Entropy of multiple bonds with restricted valence on the square lattice

Each edge of the infinite square lattice has a bond order from 0 to 2, and the four orders at a vertex must sum to 3, 4 or 6. All such assignments have weight 1. Bound κ = lim Z^(1/N), where Z sums these weights on a rectangle of N vertices, with the outgoing edges free. The entropy per vertex is ln κ.

Bounds are rounded outwards (lower ones down, upper ones up), and the gaps between them come from the printed numbers.

Let λₙ and μₙ be the growth factors of Z per row on an open strip and on a cylinder, with rows of n vertices. Building Z column by column instead uses a matrix S that is symmetric, because the weights are mirror symmetric. Rayleigh's principle for S, with half of a strip as trial vector, gives κ^(n−m) ≥ λₙ/λₘ for even m < n, and tr Sⁿ gives κⁿ ≤ μₙ for even n (Calkin–Wilf).

Each growth factor is the top eigenvalue of a transfer matrix T, in which a row stands for the n edges that lead to the next. Rows equivalent under spatial symmetry form one class. Entry (i, j) sums the weights of all rows of class j that can follow one of class i. Rows that are forbidden, or that nothing can follow, are left out.

With no vertices a row is one free edge, so λ₀ = 3.
Strip of 1, on 0, 1, 2: T = [3 5 6; 5 6 5; 6 5 4] has the characteristic factor x³ − 13x² − 32x + 19, so λ₁ ≈ 15.043.
Strip of 2, on 00, 01, 02, 11, 12, 22: T = [5 12 12 9 20 12; 6 15 14 10 20 10; 6 14 15 8 16 8; 9 20 16 12 20 9; 10 20 16 10 17 7; 12 20 16 9 14 6] maps (15, 16, 14, 18, 17, 16) to (1129, 1206, 1068, 1379, 1275, 1220), so 1275/17 ≤ λ₂ ≤ 1379/18. Numerically, λ₂ ≈ 75.704.
Cylinder of 2, joined both ways round, on 00, 01, 02, 11, 12, 22: T = [3 4 2 5 6 6; 2 6 5 3 8 2; 1 5 6 2 5 3; 5 6 4 6 4 5; 3 8 5 2 8 1; 6 4 6 5 2 4] maps (30, 29, 24, 34, 30, 30) to (784, 756, 627, 894, 780, 790), so 780/30 ≤ μ₂ ≤ 790/30. Numerically, μ₂ ≈ 26.135.
Strip of 3, on 000, 001, 002, 010, 011, 012, 020, 021, 022, 101, 102, 111, 112, 121, 122, 202, 212, 222: T = [8 20 20 5 20 24 5 18 24 12 24 16 36 16 40 12 20 24; 10 22 19 10 28 29 9 28 30 12 20 18 35 20 41 8 16 20; 10 19 17 12 29 28 12 30 33 8 14 15 27 17 34 6 12 16; 5 20 24 5 18 24 4 14 16 16 36 16 40 13 32 20 24 20; 10 28 29 9 28 30 7 21 23 18 35 20 41 16 34 16 20 18; 12 29 28 12 30 33 8 23 25 15 27 17 34 14 29 12 16 14; 5 18 24 4 14 16 1 8 12 16 40 13 32 9 24 24 20 16; 9 28 30 7 21 23 4 15 18 20 41 16 34 12 27 20 18 14; 12 30 33 8 23 25 6 18 21 17 34 14 29 11 23 16 14 12; 12 24 16 16 36 30 16 40 34 12 16 20 32 24 40 5 12 17; 12 20 14 18 35 27 20 41 34 8 11 16 24 20 33 4 9 13; 16 36 30 16 40 34 13 32 28 20 32 24 40 20 36 12 17 16; 18 35 27 20 41 34 16 34 29 16 24 20 33 18 30 9 13 13; 16 40 34 13 32 28 9 24 22 24 40 20 36 16 28 17 16 12; 20 41 34 16 34 29 12 27 23 20 33 18 30 14 24 13 13 10; 12 16 12 20 32 24 24 40 32 5 8 12 18 17 26 3 7 10; 20 32 24 24 40 32 20 36 28 12 18 17 26 16 26 7 10 10; 24 40 32 20 36 28 16 28 24 17 26 16 26 12 20 10 10 9] maps (37, 40, 36, 37, 43, 40, 31, 38, 36, 43, 38, 49, 45, 45, 43, 33, 42, 41) to (14016, 15243, 13664, 14089, 16331, 15241, 11936, 14380, 13849, 16270, 14389, 18677, 17274, 17177, 16437, 12611, 15870, 15664), so 15870/42 ≤ λ₃ ≤ 11936/31. Numerically, λ₃ ≈ 380.98.
Cylinder of 3, on 000, 001, 002, 011, 012, 022, 111, 112, 122, 222: T = [4 9 9 12 24 12 4 18 18 8; 3 11 10 12 26 12 6 17 20 6; 3 10 9 12 22 12 5 15 14 6; 4 12 12 16 28 13 6 20 16 7; 4 13 11 14 26 12 6 14 16 4; 4 12 12 13 24 13 4 13 11 4; 4 18 15 18 36 12 8 18 21 4; 6 17 15 20 28 13 6 20 12 6; 6 20 14 16 32 11 7 12 16 2; 8 18 18 21 24 12 4 18 6 5] maps (24, 25, 22, 27, 24, 22, 31, 29, 27, 27) to (3031, 3160, 2766, 3437, 3061, 2779, 3935, 3649, 3445, 3388), so 3388/27 ≤ μ₃ ≤ 3445/27. Numerically, μ₃ ≈ 126.74.

Each eigenvalue lies between a Rayleigh quotient and the largest ratio (Tv)ᵢ/vᵢ of a positive vector (Collatz–Wielandt), and what follows uses those enclosures unrounded, or the exact values. The table skips some odd n, takes the best m, and gives the least gap so far in ln κ over the entropy, Δ ≈ 1.62 per vertex.
n | m | κ ≥ | κ ≤ | gap/Δ | time
1 | 0 | 5.0144 | – | – | <0.01 s
2 | 0 | 5.0234 | 5.1123 | 1.1% | <0.01 s
3 | 2 | 5.0325 | – | 0.97% | <0.01 s
4 | 2 | 5.0325 | 5.0341 | 0.020% | <0.01 s
5 | 4 | 5.0326 | – | 0.018% | <0.01 s
6 | 4 | 5.032604 | 5.032646 | 0.00052% | 0.01 s
8 | 6 | 5.0326046 | 5.0326062 | 2.0×10⁻⁵% | 0.1 s
10 | 8 | 5.032604699 | 5.032604757 | 7.1×10⁻⁷% | 1 s
12 | 10 | 5.0326046997 | 5.0326047022 | 3.1×10⁻⁸% | 19 s

Parity matters here: λ₄/λ₃ = 5.0326091 exceeds κ and μ₃^(1/3) = 5.0230 is below κ. The trial vector may also weight the states 0, 1, 2 along each side of the strip: (44, 50, 46) lifts √(λ₂/λ₀) from 5.0234 to 5.0303, and (42, 50, 44) lifts √(λ₄/λ₂) from 5.0325712 to 5.0325998.

Altogether 1.61593768302 ≤ ln κ ≤ 1.61593768353. With activities exp(∓0.00005/2) for state 2, μ₁₂ gives κ ≤ 5.0325237554 and κ ≤ 5.0326856512. By convexity, with κ ≥ 5.0326046997, its share ρ of the edges obeys 0.321682 ≤ ρ ≤ 0.321706.